Ground-state bootstrap of coupled anharmonic modes

On the whole of ℝ², with ħ = 1, H = ½(p_x² + p_y²) + V and
  V = 0.5x² + x⁴ + y² + 0.1y⁴ + 0.1x²y² + 0.25xy³.
Bound the ground energy E₀ on both sides.

Bounds, including derived ones, are rounded outwards (lower ones down, upper ones up). Widths, growth factors and percentages come from the printed numbers, and keep two significant digits.

The ground state is invariant under (x, y) → (−x, −y). The partial derivatives of V are
  V_x = 4x³ + 0.2xy² + 0.25y³ + x
  V_y = 0.2x²y + 0.75xy² + 0.4y³ + 2y
Stationarity, ⟨[H, O]⟩ = 0, gives
  O = xp_x: ⟨p_x²⟩ = 4⟨x⁴⟩ + 0.2⟨x²y²⟩ + 0.25⟨xy³⟩ + ⟨x²⟩
  O = yp_y: ⟨p_y²⟩ = 0.2⟨x²y²⟩ + 0.75⟨xy³⟩ + 0.4⟨y⁴⟩ + 2⟨y²⟩
  O = xp_y − yp_x: −3.8⟨x³y⟩ + 0.75⟨x²y²⟩ + 0.2⟨xy³⟩ − 0.25⟨y⁴⟩ + ⟨xy⟩ = 0
So E₀ = ⟨ε⟩, with ε = 3x⁴ + 0.3x²y² + 0.75xy³ + 0.3y⁴ + x² + 2y².

Every state has ⟨O†O⟩ ≥ 0, and the ground state also has ⟨O†[H, O]⟩ ≥ 0, as O cannot lower its energy. For O = ∂_x + W, with a polynomial W, these are ⟨P⟩ ≥ 0 and ⟨N⟩ ≥ 0, where
  P = xV_x + W² − W_x, N = ½V_xx − 2WV_x + 0.5|∇W|², and likewise in the other variables.

From below:
  O = ∂_x + 1.5x: P₁ = 4x⁴ + 0.2x²y² + 0.25xy³ + 3.25x² − 1.5
  O = ∂_y + 1.4y: P₂ = 0.2x²y² + 0.75xy³ + 0.4y⁴ + 3.96y² − 1.4
  ε − 0.5P₁ − 0.5P₂ = x⁴ + 0.1x²y² + 0.25xy³ + 0.1y⁴ − 0.625x² + 0.02y² + 1.45
This equals 1.345 + vᵀGv, where the positive pivots of G's Gaussian elimination show that it is a sum of squares:
  v = (y², xy, x², 1), G = [0.1, 0.125, −0.04, 0.01; 0.125, 0.18, 0, 0; −0.04, 0, 1, −0.3125; 0.01, 0, −0.3125, 0.105], pivots ≈ 0.10, 0.024, 0.88, 0.0068
Hence E₀ ≥ 1.345.

From above:
  O = ∂_x + 2.6x + 0.1y: N₃ = −20.8x⁴ − 0.8x³y − 1.04x²y² − 1.34xy³ − 0.05y⁴ + 0.8x² − 0.2xy + 0.1y² + 3.885
  O = ∂_y + 0.1x + 1.6y: N₄ = −0.04x³y − 0.79x²y² − 2.48xy³ − 1.28y⁴ + 0.1x² + 0.35xy − 5.8y² + 2.285
  −ε − 0.21N₃ − 0.35N₄ = 1.368x⁴ + 0.182x³y + 0.1949x²y² + 0.3994xy³ + 0.1585y⁴ − 1.203x² − 0.0805xy + 0.009y² − 1.6156
This equals −1.91 + vᵀGv:
  v = (y², xy, x², 1), G = [0.1585, 0.1997, −0.06, 0.0045; 0.1997, 0.3149, 0.091, −0.04025; −0.06, 0.091, 1.368, −0.6015; 0.0045, −0.04025, −0.6015, 0.2944], pivots ≈ 0.16, 0.063, 0.91, 0.0080
Hence E₀ ≤ 1.91.

Give weight 1 to x and y and weight 2 to each momentum. Both conditions, for all O up to a total weight, and stationarity, for products of two such O, form a semidefinite program in the moments. Its least and greatest ⟨H⟩ bound E₀, and its duals are checked exactly. The width between the bounds is relative to the zero-point energy, E₀ − min V ≈ 1.55.

constraints | free moments | lower | upper | width | seconds
⟨V⟩ with position moments only | 8 | −0.0001 | none | — | 0.02
weight 2, without ⟨O†[H, O]⟩ ≥ 0 | 7 | 1.36 | none | — | 0.02
weight 2 (8 operators) | 7 | 1.36 | 1.87 | 0.33 | 0.06
weight 3 (16 operators) | 15 | 1.5501 | 1.567 | 0.011 | 0.08
weight 4 (30 operators) | 24 | 1.5512463 | 1.55143 | 1.2×10⁻⁴ | 0.2
weight 5 (50 operators) | 39 | 1.55125046 | 1.55125062 | 1.0×10⁻⁷ | 0.7

Trial states give E₀ ≤ 1.5530 (Hartree product) and E₀ ≤ 1.55125048 (44 oscillator states a variable). The bootstrap's upper bound passes the first at weight 4.

With constraints left out at weight 4, each bound's distance from the opposite end of the best interval, [1.55125046, 1.55125048], grows by the factor in brackets:

restriction | lower | upper
momenta appear in no product | 1.5478 (×830) | 1.84 (×1600)
no product of two momenta | 1.551215 (×8.5) | 1.55144 (×1.1)
⟨O†[H, O]⟩ ≥ 0 only to weight 3, stationarity kept | 1.5501 (×280) | 1.567 (×88)
no O of weight 4 acts on x | 1.5501 (×280) | 1.566 (×82)
no O of weight 4 acts on y | 1.551169 (×19) | 1.5538 (×14)

The same constraints bound other means. The further columns are uncertified.

mean of | certified at weight 4 | a loose optimum at weight 2, without ⟨O†[H, O]⟩ ≥ 0 | Hartree product state
x² | [0.25566, 0.25600] | 0.3310 | 0.26
y² | [0.32319, 0.32321] | 0.35 | 0.32
xy | [−0.01091, −0.01087] | −0.0065 | 0 within 10⁻⁴
x⁴ | [0.18067, 0.18085] | 0.1097 | 0.18
p_x² | [0.99184, 0.99218] | 0.76 | 0.99

The loose optimum has ⟨x⁴⟩/⟨x²⟩² = 1.00, while the true ratio is in [2.756, 2.767]. The covariance of x and y is in [−0.01091, −0.01087], so they are anticorrelated. A Gaussian with variances 0.25 and 0.32 gives E₀ ≤ 1.5619, above the best upper bound by 0.69% of the zero-point energy.